An electron in a layer with image forces and an electric field: local-energy bounds

In effective atomic units, H = −½ d²/dz² + 0.25/z + z acts in the 1D continuum region 0 < z < 2, with ψ = 0 on both walls. The 1/z term is the repulsion from an image charge. The electric force is 1, towards the left wall. Bound E, the lowest level, from both sides.

Bounds, including intermediate ones, are rounded outwards (lower ones down, upper ones up). Gaps and shortfalls come from the printed numbers.

Since 0.25/z + z ≥ 1, and the lowest level without it is at least 1.233, E ≥ 2.233.

Put z = 2x and write ψ = f(x). On 0 < x < 1,
  Hf = [−x f″ + (1 + 16x²)f]/(8x).
The boundary conditions are f(0) = 0 and f(1) = 0. If f > 0 inside, E lies between the extremes of the local energy e = Hf/f (Barta). For e to stay finite, f needs f″(0) = f′(0) and f″(1) = 0.

For f = a₀ + a₁x + a₂x² + a₃x³ + a₄x⁴ that means a₀ = 0, a₁ − 2a₂ = 0, a₀ + a₁ + a₂ + a₃ + a₄ = 0 and a₂ + 3a₃ + 6a₄ = 0, so f = 6x + 3x² − 17x³ + 8x⁴ = x(1 − x)(6 + 9x − 8x²). Then e = (105 + 88x + 144x² − 128x³)/(48 + 72x − 64x²), which is least near x = 0.12 and greatest at x = 1, so 2.10 ≤ E ≤ 209/56.

Degree 5 allows:
  f = x(1 − x)(2 + 3x − 4x² + x³) = 2x + x² − 7x³ + 5x⁴ − x⁵,
  f′ = 2 + 2x − 21x² + 20x³ − 5x⁴,
  f″ = 2 − 42x + 60x² − 20x³,
  8x·Hf = 43x² − 35x³ + 41x⁴ − 113x⁵ + 80x⁶ − 16x⁷,
  e = (43 + 8x + 49x² − 64x³ + 16x⁴)/(16 + 24x − 32x² + 8x³).
Expand both polynomials in x^j(1 − x)^(4 − j):
j | numerator | denominator | ratio
0 | 43 | 16 | 2.69
1 | 180 | 88 | 2.05
2 | 331 | 136 | 2.43
3 | 230 | 80 | 2.88
4 | 52 | 16 | 3.25
The denominators are positive, so f has no other zero and e is a weighted mean of the ratios. Rows 1 and 4, rounded outwards, prove 2.04 ≤ E ≤ 3.25. Subdivision sharpens that to 2.34 ≤ E ≤ 3.25, with e least near x = 0.26.

Degree 7 does better:
  f = x(1 − x)(6 + 9x − 11x² − 9x³ + 15x⁴ − 5x⁵) = 6x + 3x² − 20x³ + 2x⁴ + 24x⁵ − 20x⁶ + 5x⁷,
  f′ = 6 + 6x − 60x² + 8x³ + 120x⁴ − 120x⁵ + 35x⁶,
  f″ = 6 − 120x + 24x² + 480x³ − 600x⁴ + 210x⁵,
  8x·Hf = 123x² + 52x³ − 430x⁴ + 304x⁵ − 198x⁶ + 389x⁷ − 320x⁸ + 80x⁹,
  e = (123 + 175x − 255x² + 49x³ − 149x⁴ + 240x⁵ − 80x⁶)/(48 + 72x − 88x² − 72x³ + 120x⁴ − 40x⁵).
Expand both polynomials in x^j(1 − x)^(6 − j):
j | numerator | denominator | ratio
0 | 123 | 48 | 2.563
1 | 913 | 360 | 2.536
2 | 2465 | 992 | 2.485
3 | 3239 | 1256 | 2.579
4 | 2063 | 816 | 2.528
5 | 682 | 280 | 2.436
6 | 103 | 40 | 2.575
Rows 5 and 3, rounded outwards, prove 2.435 ≤ E ≤ 2.579. Subdivision sharpens that to 2.507 ≤ E ≤ 2.575, with e least near x = 0.82.

The next level is Δ ≈ 3.80 higher. Polynomials fitted to flatten e about a numerical solution's energy, checked exactly, give:
degree | lower | upper | gap/Δ | seconds
6 | 2.42 | 2.65 | 0.061 | 0.01
8 | 2.5209 | 2.5299 | 0.0024 | 0.01
10 | 2.525347 | 2.525412 | 1.7e-5 | 0.02
12 | 2.5253768 | 2.5253825 | 1.5e-6 | 0.02
15 | 2.5253796876 | 2.5253796965 | 2.3e-9 | 0.03

At E ≈ 2.525 the eigenfunction's series begins x + 0.5x² − 3.28x³ + 0.218x⁴ + 3.73x⁵, and f/6 begins x + 0.5x² − 3.33x³ + 0.333x⁴ + 4x⁵. The printed f of degree 7 has ⟨z⟩ ≈ 0.9589, against 0.9599 for the eigenfunction (both uncertified). Its bounds are 0.018 Δ apart, while its mean energy is only 2.3e-6 Δ above E (from unrounded values). The comparison bound falls short of the best upper bound by 0.077 Δ (potential's minimum).

The lowest level of H + gz is concave in g, with slope ⟨z⟩. Local-energy bounds put it above 2.5349757 at g = 0.01, above 2.5157769 at g = −0.01 and below 2.5253797 at g = 0. The two chords give 0.95960 ≤ ⟨z⟩ ≤ 0.96028.